Binary alloy on the hcp lattice, with V₁, V₁′, V₄ and W

The infinite hcp lattice consists of the integer points (x, y, z) with x − y ≡ 0 mod 3 for even z and x − y ≡ 1 mod 3 for odd z, with metric R² = x² + xy + y² + 2z². Each site has an occupation n = 0 or 1, and H = Σ V nᵢnⱼ + Σ W nᵢnⱼnₖ, counting each pair once, with couplings labelled by symmetry class. A solute atom has n = 1, and a host atom n = 0. W acts on every image of the right triangle (0,0,0), (1,1,0), (0,2,1) (12 per site).

class | R² | example | pairs per site
1 | 3 | (0,0,0) to (1,1,0), Δz = 0 | 3
1′ | 3 | (0,0,0) to (1,0,1), Δz = ±1 | 3
4 | 9 | (0,0,0) to (2,1,1), Δz = ±1 | 6

Bound the least energy per site E₀ at each concentration θ from 0 to 1/3, for (V₁, V₁′, V₄, W) = (3, 3, 2, −1) and (12, 9, −4, 2).

With spatial averages θ = ⟨n⟩, P = ⟨nᵢnⱼ⟩ and T = ⟨nᵢnⱼnₖ⟩, the energy per site is E = 3V₁P₁ + 3V₁′P₁′ + 6V₄P₄ + 12WT. An inequality that holds in every state of a small cluster can be averaged over all the cluster's symmetry images. That makes it a linear constraint on these moments in any configuration, periodic or not. Below, a, b, c, … are the values on a cluster's sites, in order, and brackets give the classes of their pairs. Coexisting domains of two structures attain the chord between their points (θ, E). Kanamori's method proves a chord to be E₀ by writing E minus the chord as a sum of nonnegative terms.

For (3, 3, 2, −1), E = 9P₁ + 9P₁′ + 12P₄ − 12T. A search of periodic cells suggests these structures, with moments (θ, P₁, P₁′, P₄, T):
I: the pure host; (0, 0, 0, 0, 0); E = 0
II: solute atoms only at (0,0,0), (0,2,1), with periods (0,0,2), (2,2,0), (−2,4,0) (8-site cell, D0₁₉ order); (1/4, 0, 0, 0, 0); E = 0
III: solute atoms only where x − y ≡ 0, 7 mod 9 (6-site cell, space group Cmcm); (1/3, 1/9, 1/9, 0, 1/9); E = 2/3

On the right triangle a (0,0,0), b (1,1,0), c (0,2,1) [bc in class 1′; abc in T], L₁ = ⟨bc(1−a)⟩ = P₁′ − T ≥ 0.
On the right triangle a (0,0,0), b (1,1,0), c (0,2,1) [ab in class 1; abc in T], L₂ = ⟨ab(1−c)⟩ = P₁ − T ≥ 0.
Chord I–II is exact, as E = 9L₁ + 3L₂ + 6P₁ + 12P₄ ≥ 0.
On a (0,0,0), b (−1,2,0), c (0,3,0), d (1,0,1), e (−1,1,1), f (2,1,1), add these lines, whose means follow the arrows:
  −(a + b + d + e) → −4θ
  ab + de → 2P₁
  ad + ae + be → 3P₁′
  af + bf + cd + ce → 4P₄
  bd − cf → 0, in a further class 2, with R² = 6
  −(abd + bde) → −2T
Over 2⁶ states the least sum is −1, so L₃ = 1 − 4θ + 2P₁ + 3P₁′ + 4P₄ − 2T ≥ 0.
Chord II–III is exact, as E − (8θ − 2) = 3L₁ + 5L₂ + 2L₃ + 4P₄ ≥ 0.

The formation energies E − 18θ are −9/2 (II) and −16/3 (III). A linear program at fixed θ also bounds E₀, starting from the range that the one-site moment leaves each term alone (Fréchet's inequalities). The table gives its bound at the θ of II and III as larger clusters are admitted, and the worst gap there, relative to the 20/9 by which III beats a random arrangement with the same θ, which has E = 26/9.

θ | 1/4 | 1/3 | gap
each term alone (Fréchet) | −3 | −4 | 210%
plus L on ≤ 3 sites | 0 | 0 | 30%
plus L on ≤ 6 sites | 0 | 2/3 | 0

For (12, 9, −4, 2), E = 36P₁ + 27P₁′ − 24P₄ + 24T. The candidates are:
I: θ = 0, E = 0
IV: solute atoms only where 4x − y ≡ 0, 7 mod 18 (12-site cell, space group P2₁/m); (1/6, 0, 0, 1/12, 0); E = −2
V: solute atoms only where y + 2z ≡ 0 mod 4 (8-site cell, space group Pmmn); (1/4, 0, 0, 1/12, 0); E = −2
VI: solute atoms only where x − y ≡ 0, 4 mod 9 (6-site cell, space group Cmcm); (1/3, 1/9, 0, 2/9, 0); E = −4/3

On (0,0,0), (−1,2,0), (2,1,1) [ab in class 1; ac, bc in 4], the integer N = a+b−c has ⟨N⟩ = θ and ⟨N²⟩ = 3θ + 2P₁ − 4P₄, so N(N−1) ≥ 0 gives L₄ = θ + P₁ − 2P₄ ≥ 0.
Chord I–IV is exact, as E + 12θ = 12L₄ + 24P₁ + 27P₁′ + 24T ≥ 0.
On a cluster of 9 sites, optimized weights (not listed), checked on all 2⁹ states, give L₅ = 2 + 30P₁ + 21P₁′ − 24P₄ − 22T ≥ 0.
Chord IV–V is exact, as E + 2 = L₅ + 6P₁ + 6P₁′ + 46T ≥ 0.
On the regular tetrahedron a (2,−1,0), b (0,0,0), c (1,1,0), d (1,0,1) [ab, ac, bc in 1; ad, bd, cd in 1′], N = a+b+c+d has ⟨N⟩ = 4θ and ⟨N²⟩ = 4θ + 6P₁ + 6P₁′, so (N−1)(N−2) ≥ 0 gives L₆ = 1 − 4θ + 3P₁ + 3P₁′ ≥ 0.
Chord V–VI is exact, as E − (8θ − 4) = L₅ + 2L₆ + 46T ≥ 0.
The formation energies E − 63θ are −25/2 (IV), −71/4 (V) and −67/3 (VI). At θ = 1/3 the linear program's bound, with Fréchet's inequalities always kept, drops from −4/3 to −2 without L₆. No other single L matters there.

The searches whose results were kept took 0.5 s, with candidate clusters and inequalities already listed.